Extended Bose–Hubbard model on the chain of fused hexagons at filling 1

Each site of the infinite chain of fused hexagons (two legs ABAB…, with rungs between the A sites) holds any number of bosons, n = b†b. An A site (1/2 of all) has 2 leg bonds and 1 rung bond, and a B site has 2 leg bonds.
H = −Σ_leg K_ij − 3 Σ_rung K_ij + (1/3) Σ_leg n_i n_j + Σ_rung n_i n_j + Σ u_i, with K_ij = b_i†b_j + h.c. and u = (3/2)n(n − 1).
Bound e, the lowest energy per site at mean density ⟨n⟩ = 1.

Bounds and percentage ranges are rounded outwards (lower ends down, upper ends up). Gaps and other percentages come from the printed numbers.

Anderson's bound writes H as a sum of overlapping cluster Hamiltonians h, each at least its lowest level. A chemical potential handles the density: replacing u by v = u + 0.4n shifts e by 0.4. Each h conserves N = Σ n, so small N can be diagonalized (levels at or near the minimum are rounded down, to certified floors). For the tail of large N, h is bounded by a sum of one-site floors, since ±K_ij ≤ n_i + n_j, and n_i n_j ≥ 0.
A leg bond, from A to B, has h = −K₁₂ + (1/3)n₁n₂ + 0.2v₁ + ½v₂. On |0, 2⟩, |1, 1⟩, |2, 0⟩ it is [1.9, −√2, 0; −√2, 46/75, −√2; 0, −√2, 0.76]. For N = 0…4 the lowest levels are 0, −0.862, −1.116, −0.795, 0.089. For whole n the floor is 0.3n² − 1.22n ≥ 0.7n − 3.06 on A and 0.75n² − 1.55n ≥ 0.7n − 1.5 on B, so h ≥ 0.7N − 4.56, which is at least −1.06 from N = 5 on.
A rung bond has h = −3K₁₂ + n₁n₂ + 0.6(v₁ + v₂). On |1, 1⟩, |2, 0⟩ (symmetrized) it is [1.48, −6; −6, 2.28]. For N = 0…6 the lowest levels are 0, −2.76, −4.1334, −4.117, −2.71, 0.089, 4.282. For whole n the floor is 0.9n² − 3.66n ≥ 3n − 12.24 on each end, so h ≥ 3N − 24.48, which is at least −3.48 from N = 7 on.
So e ≥ −0.4 − 1.116 + 1/4 × (−4.1334) ≥ −2.550.

For the star of bonds around an A site, let h be 0.86u − 0.1n at the centre, plus the mean of u + 0.54n − 2K + (2/3)n n_centre over its 2 leg neighbours, plus 0.14u + 0.64n − 1.5K + 0.5n n_centre for its rung neighbour. For N = 0…7 the lowest levels are 0, −1.904, −2.932, −3.39, −3.3928, −2.991, −2.214, −1.083, and none is below 0.385 from there to N = 12. For whole n the floor is 1.29n² − 4.89n ≥ 1.4n − 7.42 on the centre, 0.75n² − 1.48n ≥ 1.4n − 2.76 on each of 2 tips and 0.21n² − 1.07n ≥ 1.4n − 7.26 on one tip, so h ≥ 1.4N − 20.2, which is at least −2 from N = 13 on. The stars add up to H with u replaced by u + 0.54n, so e ≥ −0.54 + 1/2 × (−3.3928) ≥ −2.237.

Trial states bound e from above. The best Gutzwiller product of one-site states that was found has probabilities P(0), P(1), … ≈ 0.219, 0.453, 0.260, 0.061, 0.007, <0.001, … with |⟨b⟩| = 1.06 on A, and 0.343, 0.512, 0.134, 0.011, <0.001, … with |⟨b⟩| = 0.86 on B. From its unrounded amplitudes, on-site energy 0.9894, neighbours' interaction 0.6736 and hopping −3.5267 give e ≤ −1.863. Products of clusters of 2 and 1 sites, holding all the rung bonds, give −1.967. Matrix-product states of bond dimension 2, 4, 8 and 12 give −2.014, −2.056, −2.067 and −2.069.

In the table, a cluster's bonds first have equal weights within a class, each with its share of its ends. Then each u, n, K_ij and n_i n_j gets its own weight. The chemical potential is optimized for every entry. Sectors up to the listed N (lower for a row's smaller clusters) are certified one by one, on symmetric states, which hold the lowest level by Perron–Frobenius. A double star is a bond and every bond that touches it. An asterisk means that the tail's floor is reached, so a higher N could do better. Gaps from the reweighted bounds to −2.069 are relative to T = 3.58, the size of the hopping energy in the matrix-product state.
clusters | sites | N ≤ | states in the largest sector | e ≥ (equal) | e ≥ (reweighted) | gap | seconds
bonds | 2, 2 | 24 | 25 | −2.548 | −2.511* | 12% | 0.4
stars | 4, 3 | 14 | 372 | −2.278 | −2.237 | 4.7% | 1
double stars | 5, 6 | 21 | 10010 | −2.176 | −2.146 | 2.2% | 6
hexagons | 6 | 21 | 16588 | −2.156 | −2.156 | 2.4% | 2

Once averaged over the lattice's symmetries, a state has the same ⟨n⟩, ⟨u⟩ and ⟨K⟩ throughout each class, and reweighting exploits that. The optimum of the equally weighted double stars has these uncertified averages:
part | averages | its best share of the class's u or K
α: 1 B site of degree 2 | ⟨n⟩ = 0.77, ⟨u⟩ = 0.38 | 0.04
β: 1 A site of degree 3 | ⟨n⟩ = 1.20, ⟨u⟩ = 1.38 | 0.01
γ: 1 B site of degree 1 | ⟨n⟩ = 0.73, ⟨u⟩ = 0.30 | <0.01
δ: 1 A site of degree 1 | ⟨n⟩ = 1.23, ⟨u⟩ = 1.35 | 0.01
ε: 1 A site of degree 1 | ⟨n⟩ = 1.08, ⟨u⟩ = 0.81 | <0.01
1 leg bond α–β | ⟨K⟩ = 1.72 | 0.02
1 leg bond β–γ | ⟨K⟩ = 1.77 | <0.01
1 rung bond β–δ | ⟨K⟩ = 2.40 | 0.01
1 leg bond α–ε | ⟨K⟩ = 1.75 | 0.01
ζ: 2 A sites of degree 3 | ⟨n⟩ = 1.22, ⟨u⟩ = 1.46 | 0.98
η: 4 B sites of degree 1 | ⟨n⟩ = 0.82, ⟨u⟩ = 0.42 | 0.96
4 leg bonds ζ–η | ⟨K⟩ = 1.89 | 0.97
1 rung bond ζ–ζ | ⟨K⟩ = 2.39 | 0.99
After reweighting, ⟨u⟩ = 0.38 on B sites, ⟨u⟩ = 1.23 to 1.43 on A sites, ⟨K⟩ = 1.84 on leg bonds and ⟨K⟩ = 2.38 on rung bonds. Leaving the weights of n, of u or of the bonds unoptimized gives −2.146, −2.164 or −2.168. With all weights free, also making equivalent sites agree on every P(n) up to n = 4 gives −2.145. Thus −2.145 ≤ e ≤ −2.069, and the Gutzwiller bound is too high by 5.7% to 7.9% of T.

With the hopping scaled by s, using reweighted stars:
s | e ≥ | Gutzwiller e ≤ | its largest |⟨b⟩|
1/4 | 0.210 | 0.413 | 0.81
1/2 | −0.505 | −0.221 | 0.94
3/4 | −1.340 | −1.006 | 1.02
5/4 | −3.168 | −2.762 | 1.10
3/2 | −4.118 | −3.686 | 1.12
2 | −6.052 | −5.578 | 1.15
As e is concave in s, the true hopping energy at s = 1 is at least (−6.052 + 2.069)/1 = −3.983 and at most (−2.069 + 0.505)/0.5 = −3.128.